Relaxation rate of a kinetically constrained three-state chain

In equilibrium the sites of an infinite chain independently hold 0, 1 or 2, with probabilities 1/4, 1/2 and 1/4. Site i is redrawn at rate 1 in the surroundings 0·0, 0·1, 1·0, 1·1, 2·1 and at rate 2 in the surroundings 2·0 (the dot is site i), and is frozen otherwise. Bound the generator's gap Δ.

All bounds are rounded outwards (lower ones down, upper ones up). The percentage width comes from the printed bounds.

Minus the generator is H = Σhᵢ, where hᵢ = g(1 − average over site i), and the rate g depends on the context, which is written with a dot for that site. A site with 1 on its right is always mobile, so that string can spread to free any site, and only constants are invariant.

On 2 free sites (in parentheses) between fixed ones, the slowest blocks of H are
0(00,01,02,10,11,12,20,21,22)0 (and 1 more with this spectrum): [[6,−2,−1,−2,0,0,−1,0,0], [−1,5,−1,0,−2,0,0,−1,0], [−1,−2,3,0,0,0,0,0,0], [−1,0,0,5,−2,−1,−1,0,0], [0,−1,0,−1,4,−1,0,−1,0], [0,0,0,−1,−2,3,0,0,0], [−1,0,0,−2,0,0,9,−4,−2], [0,−1,0,0,−2,0,−2,7,−2], [0,0,0,0,0,0,−2,−4,6]]/4, characteristic polynomial x(2x − 1)(2x − 3)(x − 2)(4x² − 16x + 13)(16x³ − 64x² + 73x − 24), eigenvalues 0, 1/2, 0.585, 1.12, (4 − √3)/2, …
0(00,01,02,10,11,12,20,21,22)1 (and 1 more with this spectrum): [[6,−2,−1,−2,0,0,−1,0,0], [−1,5,−1,0,−2,0,0,−1,0], [−1,−2,3,0,0,0,0,0,0], [−1,0,0,5,−2,−1,−1,0,0], [0,−1,0,−1,4,−1,0,−1,0], [0,0,0,−1,−2,3,0,0,0], [−1,0,0,−2,0,0,6,−2,−1], [0,−1,0,0,−2,0,−1,5,−1], [0,0,0,0,0,0,−1,−2,3]]/4, eigenvalues 0, 1/2 (×2), 1 (×2), 3/2 (×2), 2 (×2)

A short certificate, checked exactly, is M = 0.57{h₁,h₂} + 0.43{h₂,h₃} + {h₁,h₃} + ΣᵢΣ_P aᵢ(P) g(P) Pᵢ ≥ 0, where h = Σg(P) P, with one projector P for each context:
context | g | a₁, a₂, a₃ | g − Σa
0·0 | 1 | 0.21, 0.55, 0.11 | 0.13
0·1, 1·1 | 1 | 0.26, 0.5, 0.11 | 0.13
1·0 | 1 | 0.21, 0.58, 0.08 | 0.13
2·0 | 2 | 0.56, 0.91, 0.4 | 0.13
2·1 | 1 | 0.23, 0.45, 0.19 | 0.13
The anticommutators have total weight 1 at each distance up to 2, as in H², and farther terms commute and have products ≥ 0. So the translates of M add up to at most H² − 0.13H, and Δ ≥ 0.13.

Upper bounds. A test function Σₓe^(ikx)uₓ gives Δ ≤ f/S, its Dirichlet form over its variance, per site. Below, [w] is 1 where the string w occurs and 0 elsewhere. For u = [222] at k = 0, f sums probability × rate × |change|² over one direction of each move that contributes: 22(2→0)0 1/256 × 1/2 × 1; 22(2→0)1 1/128 × 1/4 × 1; 22(2→1)0 1/256 × 1 × 1; 22(2→1)1 1/128 × 1/2 × 1. S is the Fourier sum of the covariances at all distances. The best few distinct bounds from each length of string, with k the best multiple of π/2 or π/3 for each u:
u | mean | covariance at distance 0, 1, … | k | S | f | Δ ≤
[0] | 1/4 | 3/16 | 0 | 3/16 | 39/256 | 13/16
[02] | 1/16 | 15/256, −1/256 | π | 17/256 | 9/256 | 9/17
[12] | 1/8 | 7/64, −1/64 | π | 9/64 | 9/128 | 1/2
[122] | 1/32 | 31/1024, −1/1024, −1/1024 | π/2 | 33/1024 | 3/128 | 8/11
[222] | 1/64 | 63/4096, 15/4096, 3/4096 | 0 | 99/4096 | 3/256 | 16/33
Optimizing u on 1, 2, 3, 4, 5 sites (2, 6, 18, 54, 162 parameters, 0.1 s) gives Δ ≤ 13/16, 0.434, 0.353, 0.309, 0.285.

Lower bounds. Let εₘ be the least nonzero level of m consecutive terms with the worst fixed boundary. Terms more than 1 apart commute, so their products are ≥ 0, and ‖h‖ ≤ 2. Squaring the block and adding its translates, as Knabe did, then gives Δ ≥ (mεₘ − 2)/(m − 1), which no length below makes positive. More flexibly, a semidefinite program makes Σᵢⱼhᵢhⱼ/(m − |i − j|) − γΣhᵢ/m + Y⊗1 − 1⊗Y ≥ 0 on the block, where Y acts on the excited states of m − 1 terms, within each class of strings that they connect. Over all translates Y cancels and only distant products are missing, so H² ≥ γH and Δ ≥ γ.
m | largest matrix | εₘ ≥ | that boundary | unknowns in Y | γ | seconds
2 | 9 | 1/2 | 0…0 | 18 | fails (≈ −0.021) | 0.03
3 | 27 | 0.3486 | 0…1 | 234 | 0.189 | 0.2
4 | 81 | 0.3069 | 0…1 | 2340 | 0.213 | 5
5 | 243 | 0.2836 | 0…1 | – | not run | 0.2

What mattered at m = 3. Each version of that inequality is limited by a worst block state (uncertified), whose products at distance 0, 1, … add up to about the best γ, in units of its energy. With Y = 0 it has 26, 57, 17% of its energy on successive terms, whereas Y forces equal shares.
version | % of its energy in the leading contexts | products by distance | γ
Y = 0 | 2·1: 45, 2·0: 39, 1·1: 7, 1·0: 4, the rest: 5 | 1.3919, −1.3992, 0.0412 | 0.0338
no products beyond distance 1 | 2·1: 50, 2·0: 26, 1·1: 11, 1·0: 6, the rest: 7 | 1.2632, −1.2583 | 0.00487
full | 2·1: 64, 2·0: 27, 0·1: 3, 1·1: 3, the rest: 3 | 1.275, −1.134, 0.048 | 0.189

So 0.213 ≤ Δ ≤ 0.285, a width of 25% of the upper bound.